Li₂⁵⁺ along a magnetic field of 2.4e8 T

Nuclei of charges 3 and 3 are fixed on the z axis at −0.2 and 0.2, at distances r₁ and r₂ from the electron. In atomic units the nonrelativistic electron has H = ½(p + A)² − 500 − 3/r₁ − 3/r₂, with A = 500(−y, x, 0), so B = 1000, and the lowest Landau level is at 0. In the 3D continuum, enclose E, the second level with L_z = −1.

Bounds, including those on constants and percentages, are rounded outwards (lower ones down, upper ones up), as are the least and greatest depths. Gaps and percentages come from the printed numbers.

The Landau level n costs 1000n. Let Vₙ(z) be the attraction's element between levels 0 and n. A unit charge at the origin has V₀ = √500·[(1 − 2ζ²)g + 2ζ]/2, with ζ = √500·|z| and g = √π exp(ζ²) erfc ζ. That peaks at ½√(500π) ≤ 19.9, where (Vₙ/V₀)² = 1/8, 3/64 and 25/1024 for n = 1, 2, 3, and falls as 1/|z| − 0.002/|z|³. On n ≥ 1, a computed matrix norm gives 1/r ≤ 0.73n√B, so the attraction uses at most 6·0.73/√1000 ≤ 0.14 of those levels' cost. Completing the square on them puts E between the second levels of the 1D wells V₀ (of all the nuclei) and
  W = V₀ + Y/0.86,  Y = Σ Vₙχₙ over all n ≥ 1.
Freezing z gives χₙ = Vₙ/(1000n), and Schur's test allows the smoothed χₙ = (1000n + ½p_z²)⁻¹Vₙ. The table's Y is summed from unrounded Vₙ.
z | axial attraction | V₀ | V₁ | V₂ | frozen Y | smoothed Y
0 | 30.0 | 28.6 | 0.869 | 0.064 | 7.6e-4 | 8.7e-4
0.2 | ∞ | 66.9 | 21.1 | 13 | 0.59 | 0.44
0.215 | 207 | 62.4 | 17.3 | 9.4 | 0.36 | 0.31
0.23 | 107 | 55.1 | 12.1 | 5.5 | 0.17 | 0.16
0.26 | 56.5 | 42.4 | 5.64 | 1.7 | 0.034 | 0.041
0.32 | 30.8 | 28.0 | 1.56 | 0.23 | 0.0024 | 0.0031
0.5 | 14.3 | 14.1 | 0.155 | 0.0053 | 2.4e-5 | 2.6e-5
1.4 | 4.38 | 4.37 | 0.00347 | 7.7e-6 | 1.2e-8 | 1.2e-8

The nodes of u″ = −q²u, q² = 2(depth + ε), count the levels below ε. Take ε = −30.3 with the frozen W's greatest depth in each step, and ε = −20.8 with V₀'s least. Start from u(0) = 0, by symmetry, and carry q and u′/u unrounded.
z | greatest | q | final u′/u | least | q | final u′/u
0 to 0.12 | 39.4 | 4.27 | 7.59 | 28.6 | 3.95 | 7.70
0.12 to 0.15 | 48.1 | 5.97 | 5.29 | 39.2 | 6.07 | 5.34
0.15 to 0.18 | 61.2 | 7.86 | 2.93 | 47.9 | 7.36 | 3.17
0.18 to 0.21 | 67.6 | 8.64 | 0.588 | 60.7 | 8.93 | 0.652
0.21 to 0.23 | 65.1 | 8.34 | −0.807 | 55 | 8.27 | −0.719
0.23 to 0.25 | 55.4 | 7.09 | −1.85 | 46.1 | 7.11 | −1.76
0.25 to 0.27 | 46.3 | 5.66 | −2.59 | 39.1 | 6.05 | −2.59
0.27 to 0.3 | 39.3 | 4.24 | −3.39 | 31.5 | 4.63 | −3.51
0.3 to 0.35 | 31.7 | 1.67 | −4.26 | 23.8 | 2.45 | −4.63
0.35 to 0.44 | 24 | 3.55i | −5.03 | 16.7 | 2.86i | −6.60
Beyond 0.44 the depths 16.8 and 0 add a node if u′/u < −5.20 and −6.45. With 0 and 1 nodes in z > 0, −30.3 ≤ E ≤ −20.8.

With fine steps, and χ₁ to χ_N smoothed and used in the trial f(z)(|0⟩ + Σχₙ|n⟩):
N | lower | upper | gap/binding | seconds
0 | −26.11 | −25.97 | 0.54% | 0.5
1 | −26.092 | −26.052 | 0.15% | 0.5
3 | −26.090 | −26.066 | 0.092% | 0.5
10 | −26.090 | −26.068 | 0.084% | 0.5
40 | −26.089 | −26.068 | 0.081% | 0.5
Relative gaps use the electron's binding energy at the best upper bound, 26.068, or about 709 eV. The adiabatic approximation, which keeps V₀ alone, has its level between −25.980 and −25.978. So the fine steps account for a gap of at most 0.0077%, and that approximation misses between 0.33% and 0.43% of the binding.

The adiabatic state has ⟨V₀⟩ ≈ 40.2 and √⟨z²⟩ ≈ 0.289 (uncertified), and rms distance from the axis √(4/1000) ≈ 0.0632.

At spacing R the nuclei repel with 9/R:
R | E from | to | total from | to
0.1 | −15.66 | −15.64 | 74.34 | 74.36
0.2 | −19.60 | −19.58 | 25.40 | 25.42
0.3 | −23.56 | −23.54 | 6.44 | 6.46
0.4 | −26.09 | −26.06 | −3.59 | −3.56
0.6 | −27.88 | −27.85 | −12.88 | −12.85
0.8 | −27.90 | −27.87 | −16.65 | −16.62
1.6 | −26.51 | −26.48 | −20.89 | −20.85
These points don't bracket a minimum. A lone Li²⁺ with L_z = −1 has its lowest level between −24.61 and −24.59, below every total here.